Free energy of the spin-½ Ising ferromagnet in a tilted field on the bilayer honeycomb lattice at T = 3

The infinite bilayer honeycomb lattice has sites A, B, C and D in each cell (x,y). The bonds are A–B, A–C, A–C(−1,0), A–C(0,−1), B–D, B–D(−1,0), B–D(0,−1), C–D and their translates, where a bare letter means cell 0. Each site has Pauli matrices X, Y, Z, and H is the sum of −ZᵢZⱼ over bonds and −Xᵢ − 2 Zᵢ over sites. Bound f = −T ln tr e^(−H/T) per site.

Bounds are rounded outwards (lower ones down, upper ones up). Gaps and their scale Δ come from the printed numbers, and Δ is rounded up.

Cover the lattice with copies of a tile of N sites. The product of their Gibbs states gives Nf ≤ −T ln tr e^(−H_tile/T) + ⟨cut bonds⟩ (Gibbs–Bogoliubov). For a lower bound, put bonds related by H's symmetries in one class, and divide each coupling in the tile by the share of its class that the tiles keep. H is then the mean of that tiling's symmetric images, and as f is concave in H, Nf is at least the scaled tile's free energy.

The tile 1 = A, 2 = B, 3 = C, 4 = D has these levels.
−12.497, −4.697, −2√5 (×2), −4.250, −0.133, 0 (×3), 2.292, 2.727, 4.177, 2√5 (×2), 5.523, 6.858
With them unrounded, the trace is e^(4.166) + e^(1.57) + 2e^(1.49) + e^(1.42) + e^(0.04) + … ≈ 88.1048, and the cut bonds add −2.49603, so f ≤ −3.9829. Scaling 1–3, 2–4 by 3 makes the trace e^(5.445) + e^(1.86) + e^(1.84) + e^(1.42) + e^(1.39) + … ≈ 260.4, so f ≥ −4.1717.

These are the bounds from the most compact tiles found, with times that leave out that search.
N | bonds kept | f ≥ | f ≤ | time
4 | 4 of 8 | −4.1717 | −3.9829 | 0.02 s
8 | 10 of 16 | −4.1636 | −4.0539 | 0.1 s

Now order the sites by y, then x, then letter. Give each a shield, a few earlier sites, and let h be its bonds to earlier sites plus its field. By strong subadditivity, f is at least the mean over sites of ⟨h⟩ − T[S(site and shield) − S(shield)]. Each term alone is at least −T ln λmax(R), where R is e^(−h/T) traced over the site.
A has the earlier neighbours C(−1,0), C(0,−1), and R has eigenvalues 2.112, 2.582 (×2), 4.206. Its shield then grows by D(−1,0), D(0,−1).
B has the earlier neighbours A, D(−1,0), D(0,−1), and R has eigenvalues 2.226 (×4), 3.218 (×3), 5.655. Its shield then grows by D(1,−1).
C has the earlier neighbour A, and R has eigenvalues 2.226, 3.218. Its shield then grows by B, C(1,−1), D(1,−1).
D has the earlier neighbours C, B, and R has eigenvalues 2.112, 2.582 (×2), 4.206. Its shield then grows by D(1,−1), C(1,−1).
So −(3/4) ln(4.206 × 5.655 × 3.218 × 4.206) gives f ≥ −4.34. The Markov entropy decomposition instead minimizes that mean over density matrices that agree wherever their images under H's symmetries overlap, with shields grown to k sites. Its gap to the best tiling's f ≤ −4.0539 is given relative to Δ = 2.07, the most that the best lower bound lets f lie below −T ln 2.
k | unknown averages | f ≥ | gap/Δ | time
1 | 80 | −4.1539 | 4.8% | 0.3 s
2 | 80 | −4.1466 | 4.5% | 0.2 s
3 | 299 | −4.1440 | 4.4% | 0.8 s
4 | 1158 | −4.1437 | 4.3% | 12 s

These are some uncertified averages in the density matrices that attain those bounds.
average | k = 1 | k = 2 | k = 4
⟨ZZ⟩ on A, B | 0.884 | 0.884 | 0.891
⟨ZZ⟩ on A, C | 0.884 | 0.889 | 0.891
⟨X⟩ on A | 0.165 | 0.165 | 0.165
⟨Z⟩ on A | 0.925 | 0.936 | 0.941
⟨ZZ⟩ on C(−1,0), C(0,−1) | 0.972 | 0.971 | 0.886
⟨ZZ⟩ on A, D(−1,0) | 0.972 | 0.880 | 0.886

With translations as the only lattice symmetry, k = 2 gives −4.1572. For comparison, the high-temperature series −T ln 2 − (7/2)T⁻¹ − 8T⁻² − (131/6)T⁻³ is no bound. It is set beside the bounds on f here.
T | k = 2 ≥ | tiles ≤ | series
12 | −8.708 | −8.645 | −8.678
6 | −5.099 | −4.983 | −5.066
3 | −4.147 | −4.053 | −4.944
3/2 | −4.084 | −4.065 | −13.398
3/4 | −4.084 | −4.071 | −71.162